The Hartree–Fock weight in o-quinone methide, from energy moments

o-Quinone methide, C₇H₆O, is the planar ring C(O)–C(CH₂)–CH–CH–CH–CH, numbered 1 to 6 in that order, with O7 on C1 and C8 on C2. The ring atoms lie on a circle in the yz plane, with z pointing from its centre to C1 and numbers increasing from +z towards +y, and outside bonds are radial (120° angles within substituents). It has C1–C2 = 1.51, C2–C3 = 1.46, C3–C4 = 1.36, C4–C5 = 1.45, C5–C6 = 1.36, C6–C1 = 1.47, C1–O7 = 1.23, C2–C8 = 1.35 and C–H = 1.09 Å. Ĥ is the Coulomb Hamiltonian of 8 π electrons (48 more are frozen) in 8 orbitals: π₁² π₂² π₃² π₄² of Hartree–Fock (RHF) in cc-pVDZ, and the 4 virtual π combinations closest to the STO-3G space. Its rounded integrals define a finite-basis problem, not the continuum one. Energies are in mEh, with totals counted from E(RHF) = −343.417 Eh. The Fock levels are π₁ −551, π₂ −462 (28% on O7), π₃ −402, π₄ −309, π₅ 112 (28% on C8), π₆ 273 (29% on C1), π₇ 286 (27% on C5) and π₈ 456 (19% each on C1 and C2). Percentages are uncertified weights of orbitals on atoms and, below, of vectors in excitations i → a of the RHF determinant (only the largest are listed).

ψ is the lowest of 1764 ¹A′ states (in Cs), with energy E₀. Bound w = |⟨Φ|ψ⟩|², for the RHF determinant Φ, from its Lanczos coefficients a_k (diagonal) and b_k, which encode its energy moments, and a sharp floor under the second level. Bounds are rounded outwards. Widths are taken from the printed bounds; other table entries, intermediate steps and diagnostics use unrounded values.

As exceptions, (V/D)², the share of the variance and the share of the slack come from the printed numbers.

The second ¹A′ level (43% π₄ → π₅), rounded down, is β = 148. A verified Cholesky factorization of Ĥ − β plus a rank-one term proves that only ψ lies below it (this step needs the whole matrix, and is not timed below). So w is Φ's whole weight below 148. These are the heaviest excitations in ψ, each with the norm V and mean energy D of its part of ĤΦ, and the first-order weight (V/D)² (all uncertified):
excitation | coupling V | energy D | (V/D)² | weight in ψ
π₃ π₄ → π₅ π₇ | 72 | 785 | 0.0084 | 0.017
π₄² → π₅² | 48 | 460 | 0.011 | 0.014
π₂ π₄ → π₅ π₆ | 65 | 836 | 0.0060 | 0.011
π₁ π₂ → π₅ π₆ | 67 | 1094 | 0.0038 | 0.0058
π₃² → π₇² | 63 | 905 | 0.0048 | 0.0057

Their V² make up 26% of the variance, b₁² = 277.56². With a₁ = 0, Cantelli's inequality gives w ≥ 148²/(148² + 277.56²) ≈ 0.221. Next, a₂ = 825.39, so the Ritz values are 412.695 ∓ √(412.695² + 277.56²) = −84.65 and 910.04. As E₀ is below the first, averaging (Ĥ − 910.04)² in Φ gives w ≤ (277.56² + 910.04²)/994.69² ≈ 0.915 (Gauss). For the other side, the pivots of the Lanczos matrix minus β start from d₁ = −148, with d₂ = 825.39 − 148 + 277.56²/148 = 1197.9. Closing the chain with a* = β + b₂²/d₂ = 148 + 433.01²/1197.9 = 304.5 makes β an eigenvalue, with the levels −141.1, 148 and 1123.1 (Gauss–Radau) and the lowest eigenvector (1, −0.5085, 0.4941). No spectrum with these moments has less weight below β (Chebyshev–Markov–Stieltjes), so w ≥ 1/(1 + 0.5085² + 0.4941²) ≈ 0.665.

Repeating this for 10 steps (28 ms to find a_k and b_k), the lowest levels also enclose E₀ (Lehmann, Ritz). The last column uses the uncertified w = 0.8578:
k | a_k | b_k | d_k | a* | E₀ ≥ | E₀ ≤ | w ≥ | w ≤ | width/(1 − w)
1 | 0 | 278 | −148 | −373 | −520.6 | 0 | 0.221 | 1 | 5.5
2 | 825 | 433 | 1198 | 305 | −141.2 | −84.6 | 0.665 | 0.915 | 1.8
3 | 1363 | 647 | 1058 | 544 | −108.8 | −97.0 | 0.808 | 0.883 | 0.53
4 | 1579 | 838 | 1035 | 827 | −103.6 | −99.9 | 0.842 | 0.871 | 0.20
5 | 1812 | 901 | 985 | 972 | −102.3 | −101.0 | 0.852 | 0.865 | 0.091
6 | 1985 | 985 | 1013 | 1105 | −101.91 | −101.43 | 0.8560 | 0.8613 | 0.037
7 | 1936 | 950 | 831 | 1234 | −101.81 | −101.62 | 0.8571 | 0.8595 | 0.017
8 | 2110 | 1040 | 876 | 1383 | −101.772 | −101.703 | 0.85754 | 0.85853 | 0.0070
9 | 2342 | 1075 | 959 | 1352 | −101.760 | −101.733 | 0.85770 | 0.85812 | 0.0030
10 | 2270 | 1015 | 918 | 1270 | −101.7552 | −101.7458 | 0.85777 | 0.85794 | 0.0012

At k = 3, 66% of the slack is in the lower bound, whose spectrum puts 0.11 at 148. The true second level has 0.013, and the heaviest excited levels have 0.013 at 149 (43% π₄ → π₅), 0.015 at 376 (8.8% π₄² → π₅²) and 0.0059 at 527 (19% π₄² → π₅ π₇), uncertified. Lowering β to 23 or −52 would leave w ≥ 0.668 or 0.274. Knowing E₀ = −101.75 would give Eckart's w ≥ 148/249.75 ≈ 0.592, and Gordon's w ≤ 1/(1 + (101.75/277.56)²) ≈ 0.882, and then [0.824, 0.866] at k = 2, [0.8511, 0.8610] at k = 3 and [0.8559, 0.8591] at k = 4.